Quantum energy of scalar vibrations on a two-dimensional net with coordination 2, 3, 4 and 5 at T = 1/2

The infinite net has sites A, B, C and D in each cell (r₁,r₂). The bonds are A–B, A–C, A–C(1,0), A–D(0,−1), B–C, B–C(1,0), C–D and their translates, where a bare letter means cell 0. Each site has one displacement u, with mass 1 on A, B, D and 4 on C. Bonds have energy ½κ(u − u′)², with κ = 1 on every bond. With ħ and Boltzmann's constant 1, bound W, the excess of the quantum over the classical mean energy per mode.

Bounds are rounded outwards (lower ones down, upper ones up), and the gaps between them come from the printed numbers.

W is the mean of g = T(y coth y − 1), y = √x, over the eigenvalues x = ω² of D, the matrix of force constants with each row divided by the mass of its site. As a sum of 2Tx/(x + ν²) over Matsubara frequencies ν, g(x) has derivatives of alternating sign. The absolute entries of D map the site weights (3, 2, 1, 1) to (17, 11, 4, 6), at most 6 times as much, so x ≤ 6.

Site A has two springs to mass 4 and two springs to mass 1, so Dᵢᵢ = 4 and (D²)ᵢᵢ = 4² + 2×1/4 + 2×1 = 37/2.
Site B has two springs to mass 4 and one spring to mass 1, so Dᵢᵢ = 3 and (D²)ᵢᵢ = 3² + 2×1/4 + 1 = 21/2.
Site C has five springs to mass 1, so Dᵢᵢ = 5/4 and (D²)ᵢᵢ = (5/4)² + 5×1/4 = 45/16.
Site D has one spring to mass 4 and one spring to mass 1, so Dᵢᵢ = 2 and (D²)ᵢᵢ = 2² + 1/4 + 1 = 21/4.

For k = 0, 1, …, the moments mₖ = ⟨xᵏ⟩ begin 1, 41/16, 593/64, 9833/256, 174945/1024, 3238041/4096, 61330577/16384. The means of (6 − x)xᵏ begin 55/16, 391/64, 4399/256, 61047/1024, 960639/4096, 16382407/16384.

A Gauss, Radau or Lobatto rule replaces the spectrum by a few weighted nodes with the same moments up to order K, fixing none, one or both ends of x's range as nodes. The others are the roots of a polynomial that is orthogonal under the weight which vanishes at those ends. The rule integrates a Hermite interpolant of g, whose remainder has one sign, so rules with a node at 0 give lower bounds and the others upper bounds.
K = 1: Lobatto gives (55/96) g(0) + (41/96) g(6), so W ≥ 0.317.
   Gauss gives g(41/16), so W ≤ 0.369.
K = 2: Radau gives (691/2372) g(0) + 0.70868 g(593/164), so W ≥ 0.3501.
   Radau gives 0.8140 g(391/220) + (691/3716) g(6) ≈ 0.2167 + 0.1382, so W ≤ 0.3549.
K = 3: Lobatto gives 0.2109 g(0) + 0.681477 g(2.81266) + 0.107623 g(6) ≈ 0 + 0.272089 + 0.079979, so W ≥ 0.35206.
   Gauss, from the roots of 2764x² − 15019x + 12876, gives 0.546782 g(1.06673) + 0.4532182 g(4.367065) ≈ 0.090933 + 0.261670, so W ≤ 0.35261.
K = 4: Radau, from the roots of 25752x² − 167722x + 220453, gives 0.1328 g(0) + 0.52507817 g(1.8267726) + 0.3421328 g(4.686197) ≈ 0 + 0.1432619 + 0.2091390, so W ≥ 0.352400.
   Radau, from the roots of 44532x² − 204697x + 141193, gives 0.452977 g(0.845162) + 0.490309 g(3.75146) + 0.0567142 g(6) ≈ 0.060478 + 0.249831 + 0.042147, so W ≤ 0.352456.
K = 5: Lobatto, from the roots of 564772x² − 3345753x + 3899334, gives 0.1140 g(0) + 0.4823144 g(1.594775) + 0.3761881 g(4.329303) + 0.0274475 g(6) ≈ 0 + 0.1163532 + 0.2156655 + 0.0203974, so W ≥ 0.352416.
   Gauss, from the roots of 468380x³ − 3638319x² + 7203464x − 2738126, gives 0.28574 g(0.49680) + 0.430283 g(2.43143) + 0.2839753 g(4.839650) ≈ 0.0229110 + 0.1513703 + 0.1781404, so W ≤ 0.352422.

Gaps are relative to the last row's midpoint, W ≈ 0.352.
K | W ≥ | W ≤ | gap/W
6 | 0.35242029 | 0.35242076 | 0.00013%
7 | 0.352420401 | 0.352420445 | 1.3×10⁻⁵%
These rules and 20 exact moments took 0.06 s. The Wigner–Kirkwood series begins 41/96 − 593/5760 + 9833/241920 − 11663/645120 ≈ 0.3467. At K = 6, knowing only x ≤ 12 gives W ≤ 0.35242105, and having no ceiling W ≤ 0.35242176, which multiply the gap by 1.6 and 3.1.

Taking diagonal elements on A alone, with moments 1, 4, 37/2, 709/8, 13765/32, 268789/128, …, bounds its kinetic energy per coordinate: 0.5121932377 ≤ ⟨p²/2m⟩ ≤ 0.5121932462, where classically it is 1/4.